Casimir inequalities for a spin-(½, ½, ½, ½, 1) Heisenberg strip with five sites, one hexagon and one pendant spin per cell

Each cell n ∈ ℤ has spins aₙ, bₙ, cₙ, dₙ and fₙ of lengths ½, ½, ½, ½ and 1 (ħ = 1), and

H = Σₙ [aₙ·bₙ + aₙ·dₙ + dₙ·aₙ₊₁ + bₙ·cₙ + bₙ·fₙ + fₙ·bₙ₊₁].

Bound the ground-state energy per cell, e, in exact rationals by adding angular momenta.

Bounds and percentage ranges are rounded outwards (lower ends down, upper ends up), but a fraction's decimal after ≈ is rounded to the nearest. The gap and percentages come from the printed bounds.

Averaged over n, let x = ⟨aₙ·bₙ⟩, y = ⟨aₙ·dₙ + dₙ·aₙ₊₁⟩/2, z = ⟨bₙ·cₙ⟩ and u = ⟨bₙ·fₙ + fₙ·bₙ₊₁⟩/2, so that e = x + 2y + z + 2u. A block here is two groups of spins, with one coupling inside each and one between them. The pairs in a group of total length A add up to [A(A + 1) − Σs(s + 1)]/2, and groups of lengths A ≥ B have a scalar product in [−B(A + 1), AB]. A block's lowest level, averaged over its images under the lattice's symmetries, is a linear inequality on the means, and a linear program combines these.

Single bonds give x ≥ −3/4, y ≥ −3/4, z ≥ −3/4 and u ≥ −1, so e ≥ −3/4 − 3/2 − 3/4 − 2 = −5.

Blocks of three spins:
- b₁·(a₁ + c₁) ≥ −½×(1 + 1), so x + z ≥ −1 (the last optimum had −3/2).
- d₁·(a₁ + a₂) ≥ −½×(1 + 1), so y ≥ −1/2 (was −3/4).
- b₂·(f₁ + f₂) ≥ −½×(2 + 1), so u ≥ −3/4 (was −1).
Then e = (x + z) + 2y + 2u ≥ −1 − 1 − 3/2 = −7/2 = −3.5. An optimal point is x = −1/2, y = −1/2, z = −1/2, u = −3/4.

Blocks of four spins:
- a₂·(d₁ + b₂ + d₂) ≥ −½×(3/2 + 1), so x + 2y ≥ −5/4 (was −3/2).
- b₂·(f₁ + c₂ + f₂) ≥ −½×(5/2 + 1), so z + 2u ≥ −7/4 (was −2).
Then e = (x + 2y) + (z + 2u) ≥ −5/4 − 7/4 = −3. An optimal point is x = −1/4, y = −1/2, z = −3/4, u = −1/2. Such blocks of five or six gain nothing in x, y, z and u alone.

All two-group blocks of up to six among seven consecutive spins (ordered a₁, b₁, c₁, d₁, f₁, a₂, …), with 21 unknowns, stay at −3.

From above, take products of blocks in which two groups at full length are coupled to their least total spin. The projection theorem gives the moments, and a bond between blocks has their product. Periods of 1 and 2 cells were searched.
- Single spins, repeated every cell: point a₁, c₁, f₁ up and b₁, d₁ down. Then x = −1/4, y = −1/4, z = −1/4 and u = −1/2, so e ≤ −2.
- Pairs: nothing lower was found.
- Up to five spins, repeated every two cells: couple f₁ + a₂ + c₂ + f₂ (spin 3) with b₂ to total spin 5/2, pointing down, so that, for example, ⟨a₂·b₂⟩ = −1/3, ⟨f₁·b₂⟩ = −2/3, ⟨aᶻ₂⟩ = −10/21, ⟨fᶻ₁⟩ = −20/21 and ⟨bᶻ₂⟩ = 5/14; couple d₂ + b₃ + d₃ (spin 3/2) with a₃ to total spin 1, pointing up, so that, for example, ⟨d₂·a₃⟩ = −5/12, ⟨dᶻ₂⟩ = 5/12 and ⟨aᶻ₃⟩ = −1/4; point c₁ down. Then x = (−5/12 − 1/3)/2 = −3/8, y = (−2×25/126 − 2×5/12)/4 = −155/504, z = (−5/24 − 1/3)/2 = −13/48 and u = (−2×2/3 − 2×25/63)/4 = −67/126, so e ≤ −781/336 ≈ −2.3244.

Numerically, locally translation-invariant density matrices on 10 spins certify e ≥ −2.838 (0.8 s for the best cluster tried), and a matrix-product state of bond dimension 32 certifies e ≤ −2.752 (0.6 s). The gap between the rational bounds −3 and −781/336 is 0.676, about 25% of |e| ≈ 2.752. By the numerical bounds, the rational lower bound's own error is 23 to 37% of that gap.

The matrix-product state has x = −0.240, y = −0.422, z = −0.354 and u = −0.657 (uncertified). Its excess over −3, which includes its own error, is the sum of each inequality's slack times its multiplier:

inequality | slack | multiplier | product
x + 2y ≥ −5/4 | 0.166 | 1 | 0.166
z + 2u ≥ −7/4 | 0.082 | 1 | 0.082

These products, from the rounded means, add up to 0.248.

With coupling J on the u bonds, e = x + 2y + z + 2Ju. The inequalities above give:

J | optimal x, y, z, u | e ≥
0 to 1 | −1/4, −1/2, −3/4, −1/2 | −2 − J
1 to 4 | −1/4, −1/2, −1/4, −3/4 | −3/2 − (3/2)J